Relaxation rate of a birth–death process with stimulated and spontaneous emission

A count n = 0, 1, 2, … rises by one at rate b(n) = (n + 1) (stimulated and spontaneous emission) and falls by one at rate d(n) = 3n/(n + 4) + 0.25n(n + 4) (Michaelis–Menten removal + recombination with an excess partner). Bound the generator's gap Δ, with no cut-off on n.

Bounds are rounded outwards (lower ones down, upper ones up). Percentages come from the printed bounds.

For any observable f, the differences f(n+1) − f(n) decay under a tridiagonal matrix whose row n is −d(n), a(n) = b(n) + d(n+1), −b(n+1). Constants drop out, so its lowest level is Δ. A positive trial vector with successive ratios v(n) gives Chen's Barta-type bound Δ ≥ inf κ(n), κ = a(n) − d(n)/v(n−1) − b(n+1)v(n).
With v = 1, κ = (2n³ + 19n² + 49n + 68)/[4(n + 4)(n + 5)], and runs 0.85, 1.15, 43/28, 55/28, 29/12, 173/60, …. Its least value is at n = 0, so Δ ≥ 17/20.

From π(n+1)/π(n) = b(n)/d(n+1), the equilibrium π runs 0.496, 0.268, 0.134, 0.061, 0.026, 0.010, 0.0036, …, with median 1. Hardy's inequality gives Δ ≥ 1/(4B), where B is the largest product of a tail's probability and the resistance Σ1/(πb) between it and the median. From the unrounded π, the largest on each side are 1/b(0) = 1 for n = 0 and 0.103 × 4.36 for n ≥ 3. So Δ ≥ 1/(4 × 1) ≥ 0.250.

To force κ ≥ x, take p(n) = b(n+1)v(n) from the pivots p(n) = a(n) − x − b(n)d(n)/p(n−1):
n | b | d | a | p at x = 1.27, rounded down | at 1.28, up
0 | 1 | 0 | 2.85 | 1.58 | 1.57
1 | 2 | 1.85 | 6 | 2.38 | 2.37
2 | 3 | 4 | 267/28 | 3.22 | 3.2
3 | 4 | 183/28 | 13.5 | 4.11 | 4.06
4 | 5 | 9.5 | 215/12 | 5.08 | 4.94
5 | 6 | 155/12 | 22.8 | 6.27 | 5.84
6 | 7 | 16.8 | 1239/44 | 8.13 | 6.75
7 | 8 | 931/44 | 34 | – | 7.65
8 | 9 | 26 | 2097/52 | – | 8.46
9 | 10 | 1629/52 | 330/7 | – | 8.84
10 | 11 | 260/7 | 54.45 | – | 6.96
11 | 12 | 43.45 | 62.25 | – | −13.9
As p(6) ≥ b(7), continue with v = 1. Then κ(7 + j) − 1.27 ≥ (25j³ + 699j² + 6152j + 16968)/[50(j + 11)(j + 12)] ≥ 0, so Δ ≥ 1.27. The pivot −13.9 shows that a finite block has a level at or below 1.28, so Δ ≤ 1.28.

The same two tests, with x optimized:
pivots kept | tail v | Δ ≥ | Δ ≤ | width over the best upper bound | seconds
2 | 1 | 0.999 | 1.94 | 74% | 0.1
3 | 1 | 1.12 | 1.58 | 36% | 0.1
5 | 1 | 1.251 | 1.334 | 6.5% | 0.1
7 | 1 | 1.2736 | 1.2841 | 0.82% | 0.1
9 | 1 | 1.27596 | 1.27691 | 0.074% | 0.1
10 | 1 | 1.27610 | 1.27636 | 0.020% | 0.1
12 | 1 | 1.27614 | 1.27617 | 0.0024% | 0.1

So 1.27614 ≤ Δ ≤ 1.27617, a width of 0.0024% of the upper bound. Hardy reaches 20% of that bound, and v = 1 reaches 67%. The test function n has ⟨b⟩/Var n ≈ 1.91/1.42, about 1.05 times that bound (uncertified).